Casimir bounds for a Heisenberg magnet on an infinite decorated chain of four sites per cell

Site i has spin sᵢ and spin vector Sᵢ (ħ = 1). H is the sum of h over all shifts of the site numbers by multiples of 4. Enclose the ground-state energy per cell, e₀, for
  (a) h = S₁·S₂ + 2S₁·S₃ + 2S₁·S₅ + 2S₂·S₄ + 2S₄·S₆, with spin 1/2 on sites 1, 2 and 3; 3/2 on site 4
  (b) h = 2S₁·S₂ − S₁·S₃ + 2S₁·S₅ + 2S₂·S₄ − S₄·S₆, with spin 1/2 on sites 1 and 2; 3/2 on sites 3 and 4
  (c) h = −S₁·S₂ − S₁·S₃ + 3S₁·S₅ − S₂·S₄ + S₄·S₆, with spin 5/2 on sites 1 and 2; 1/2 on sites 3 and 4
  (d) h = S₁·S₂ + S₁·S₃ + S₁·S₅ + S₂·S₄ + S₄·S₆, with spin 1/2 on sites 1 and 2; 3/2 on sites 3 and 4

Bounds are rounded outwards (lower ones down, upper ones up). Percentages come from the rounded numbers as printed.

(a) Giving each term its own lowest eigenvalue, e₀ ≥ −35/4. Larger blocks can do better, and the addition of angular momenta solves some of them. Translates of a term count as the same term.

If the spins of two groups of sites add up to p ≥ q, the scalar product of their spin vectors is at least −q(p + 1). Allowing stars (a site with some of its neighbours), write h as the sum of the left sides in
  S₁·S₃ ≥ −(1/2)·(3/2) = −3/4
  S₅·(S₁ + S₆ + S₇ + S₉) ≥ −(1/2)·3 = −3/2
  2S₆·(S₄ + S₈) ≥ −2·(1/2)·4 = −4
The shared terms add up: 1 + 1 = 2 for S₁·S₃; 1·2 = 2 for S₁·S₅. So e₀ ≥ −25/4 = −6.25.

For an upper bound, take the state, repeated every eight sites, with
  S₁₀ + S₁₄ (spin 1) and S₈ + S₁₂ (spin 3) coupled to spin 2 up, with scalar product −4 and ⟨S₈ᶻ⟩ = ⟨S₁₂ᶻ⟩ = 4/3, ⟨S₁₀ᶻ⟩ = ⟨S₁₄ᶻ⟩ = −1/3
  the singlets S₁·S₃ = S₅·S₇ = −3/4
In a group of sites at its largest spin p, Sᵢ acts as sᵢ/p times the group's spin, and an inner bond gives sᵢsⱼ. The moments follow from a rule: if spins p and q are coupled to total spin S with Sᶻ = S, the first has the mean z component [S(S+1) + p(p+1) − q(q+1)]/(2S + 2). A bond between separate factors of the state gives ⟨Sᵢᶻ⟩⟨Sⱼᶻ⟩. Two cells give e₀ ≤ [2·(−3/4) + 2·(−1) + 2·(−1) + 2·(−3/4) + 2·(−1/3)·(4/3) + 2·(−1)]/2 = −89/18 ≤ −4.9444.

Hence −6.25 ≤ e₀ ≤ −4.9444, a gap of 26% of the trial energy's depth below the spectrum's mean (at 0).

(b) Term by term, e₀ ≥ −7.

Allowing stars, write h as the sum of the left sides in
  −S₁·S₃ ≥ −3/4
  −S₄·S₆ ≥ −3/4
  S₂·S₄ ≥ −(1/2)·(5/2) = −5/4
  S₅·(S₁ + S₆ + S₉) ≥ −5/4
  S₂·(S₁ + S₄) ≥ −3/2
Here 1 + 1 = 2 for S₂·S₄, S₁·S₂; 1·2 = 2 for S₁·S₅. So e₀ ≥ −11/2 = −5.5.

For an upper bound, take the state, repeated every eight sites, with
  S₁ + S₄ (spin 2) and S₂ coupled to spin 3/2 down, with scalar product −3/2 and ⟨S₁ᶻ⟩ = −9/20, ⟨S₂ᶻ⟩ = 3/10, ⟨S₄ᶻ⟩ = −27/20
  S₅ + S₈ (spin 2) and S₆ coupled to spin 3/2 up, with scalar product −3/2 and ⟨S₅ᶻ⟩ = 9/20, ⟨S₆ᶻ⟩ = −3/10, ⟨S₈ᶻ⟩ = 27/20
  S₃ᶻ = −3/2, S₇ᶻ = 3/2
Two cells give e₀ ≤ [2·(−3/8) − (−9/20)·(−3/2) + 2·(−9/20)·(9/20) + 2·(−9/8) − (−27/20)·(−3/10) + 2·(−3/8) − (9/20)·(3/2) + 2·(9/20)·(−9/20) + 2·(−9/8) − (27/20)·(3/10)]/2 = −4.485.

Hence −5.5 ≤ e₀ ≤ −4.485, a gap of 23% of the trial energy's depth below the spectrum's mean (at 0).

(c) Term by term, e₀ ≥ −147/4.

Allowing stars, write h as the sum of the left sides in
  −S₁·S₂ ≥ −25/4
  −S₁·S₃ ≥ −5/4
  −S₂·S₄ ≥ −5/4
  S₆·S₄ ≥ −(1/2)·(7/2) = −7/4
  (3/2)S₅·(S₁ + S₉) ≥ −(3/2)·(5/2)·6 = −45/2
Here (3/2)·2 = 3 for S₁·S₅. So e₀ ≥ −33.

For an upper bound, take the state, repeated every eight sites, with
  S₁ᶻ = S₂ᶻ = 5/2, S₃ᶻ = S₄ᶻ = 1/2, S₅ᶻ = S₆ᶻ = −5/2, S₇ᶻ = S₈ᶻ = −1/2
Two cells give e₀ ≤ [−(5/2)·(5/2) − (5/2)·(1/2) + 3·(5/2)·(−5/2) − (5/2)·(1/2) + (1/2)·(−5/2) − (−5/2)·(−5/2) − (−5/2)·(−1/2) + 3·(−5/2)·(5/2) − (−5/2)·(−1/2) + (−1/2)·(5/2)]/2 = −115/4 = −28.75.

Hence −33 ≤ e₀ ≤ −28.75, a gap of 15% of the trial energy's depth below the spectrum's mean (at 0).

(d) Term by term, e₀ ≥ −21/4.

Allowing stars, write h as the sum of the left sides in
  (1/2)S₁·S₃ ≥ −(1/2)·(1/2)·(5/2) = −5/8
  (1/2)S₅·(S₁ + S₆ + S₇ + S₉) ≥ −(1/2)·(1/2)·4 = −1
  (1/2)S₆·(S₄ + S₈) ≥ −1
  (1/2)S₆·(S₄ + S₅ + S₈) ≥ −(1/2)·(1/2)·(9/2) = −9/8
Here 1/2 + 1/2 = 1 for S₁·S₃, S₁·S₂, S₄·S₆, S₂·S₄; (1/2)·2 = 1 for S₁·S₅. So e₀ ≥ −15/4 = −3.75.

For an upper bound, take the state, repeated every eight sites, with
  S₃ and S₁ coupled to spin 1 down, with scalar product −5/4 and ⟨S₁ᶻ⟩ = 1/4, ⟨S₃ᶻ⟩ = −5/4
  S₆ + S₇ (spin 2) and S₅ coupled to spin 3/2 up, with scalar product −3/2 and ⟨S₅ᶻ⟩ = −3/10, ⟨S₆ᶻ⟩ = 9/20, ⟨S₇ᶻ⟩ = 27/20
  S₈ + S₁₂ (spin 3) and S₁₀ coupled to spin 5/2 down, with scalar product −2 and ⟨S₈ᶻ⟩ = ⟨S₁₂ᶻ⟩ = −10/7, ⟨S₁₀ᶻ⟩ = 5/14
Two cells give e₀ ≤ [(1/4)·(5/14) − 5/4 + (1/4)·(−3/10) − 1 + (−10/7)·(9/20) − 3/8 − 9/8 + (−3/10)·(1/4) + (9/20)·(−10/7) − 1]/2 = −1707/560 ≤ −3.0482.

Hence −3.75 ≤ e₀ ≤ −3.0482, a gap of 23% of the trial energy's depth below the spectrum's mean (at 0).